Casimir bounds for Mn₆ as a triangle with a dangling site on each vertex

Sites 1, 2, 3 are Mn³⁺ (s = 2); sites 4, 5, 6 are Mn⁴⁺ (s = 3/2). H = Σ J Sᵢ·Sⱼ over 6 bonds (model values, cm⁻¹):
J = 30 on 1–4, 2–5, 3–6
J = −4 on 1–2, 1–3, 2–3
Bound E₀, the lowest of its 8000 energies, by splitting H into solvable pieces.

Bounds are rounded outwards (lower ones down, upper ones up). Gaps, the slack and its shares come from the printed numbers.

If H is a sum of pieces, E₀ is at least the sum of their lowest eigenvalues. S(A) sums the spins on the sites A, so S(A)² = Σ s(s+1) + 2Σ Sᵢ·Sⱼ. Two such spins of sizes a and b, coupled to c (written a ⊗ b → c), have S(A)·S(B) = [c(c+1) − a(a+1) − b(b+1)]/2. Images are under the 6 symmetries generated by (2 3)(5 6) and (1 2)(4 5).

Minimizing each bond, E₀ ≥ −3×4×2×2 − 3×30×(3/2)×(2 + 1) = −453. Stars such as S₁·S(2,3,4) gain nothing. Triangles such as S(1,2,3)² gain nothing.

Any state's mean energy bounds E₀ from above. A collinear state with 4, 5, 6 down satisfies every bond and gives −3×90 − 3×16 = −318. In a coupled state Sᵢ acts as gᵢS(A) (projection theorem), with g = 1 at first. Joining A to B adds the energy K times the product S(A)·S(B), where K = Σ J gᵢgⱼ over the bonds between them:
  S₃ with S₆, 2 ⊗ 3/2 → 1/2: product (0.75 − 6 − 3.75)/2 = −4.5, K = 30, energy −135; g scales by (6 − 4.5)/0.75 = 2 and −1.
  S₂ with S₅, 2 ⊗ 3/2 → 1/2: product (0.75 − 6 − 3.75)/2 = −4.5, K = 30, energy −135; g scales by (6 − 4.5)/0.75 = 2 and −1.
  S₁ with S₄, 2 ⊗ 3/2 → 1/2: product (0.75 − 6 − 3.75)/2 = −4.5, K = 30, energy −135; g scales by (6 − 4.5)/0.75 = 2 and −1.
  S(1,4) with S(2,5), 1/2 ⊗ 1/2 → 1: product (2 − 0.75 − 0.75)/2 = 0.25, K = −4×2×2 = −16, energy −4; g scales by 1/2 and 1/2.
  S(1,2,4,5) with S(3,6), 1 ⊗ 1/2 → 3/2: product (3.75 − 2 − 0.75)/2 = 0.5, K = −2×4×2 = −16, energy −8.
So E₀ ≤ −3×135 − 4 − 8 = −417, with S = 3/2.

method | certified E₀ | relative gap to −427.00
6 bonds | ≥ −453.00 | 6.1%
+ 12 stars | ≥ −453.00 | 6.1%
+ 1 triangle | ≥ −453.00 | 6.1%
+ mixtures of S(A)², S(B)², S(A)·S(B) (<0.1 s) | ≥ −453.00 | 6.1%
SDP, ⟨O†O⟩ ≥ 0 for O linear in the spins (4 moments, <0.1 s) | ≥ −498.91 | 17%
SDP, O quadratic (30 moments, <0.1 s) | ≥ −428.35 | 0.32%
collinear | ≤ −318.00 | 26%
coupled | ≤ −417.00 | 2.3%
diagonalization (blocks ≤ 183, <0.1 s) | −427.01 to −427.00 | 0

Uncertified ⟨Sᵢ·Sⱼ⟩, averaged over images, in the ground state (coupled state in brackets): 2.48 (1.00) on 1–2, −4.41 (−4.50) on 1–4. The last split's slack, −427 + 453 = 26, divides among its pieces by how far their means in that state (from unrounded correlations) exceed their minima:
piece | mean | minimum | share with images
−4 S₁·S₂ | −9.93 | −16 | 70%
30 S₁·S₄ | −132.4 | −135 | 30%

Diagonalization finds S = 3/2 for the ground state. It puts other total spins, led by 1/2, above −397.57, so at least 29.43 cm⁻¹ higher.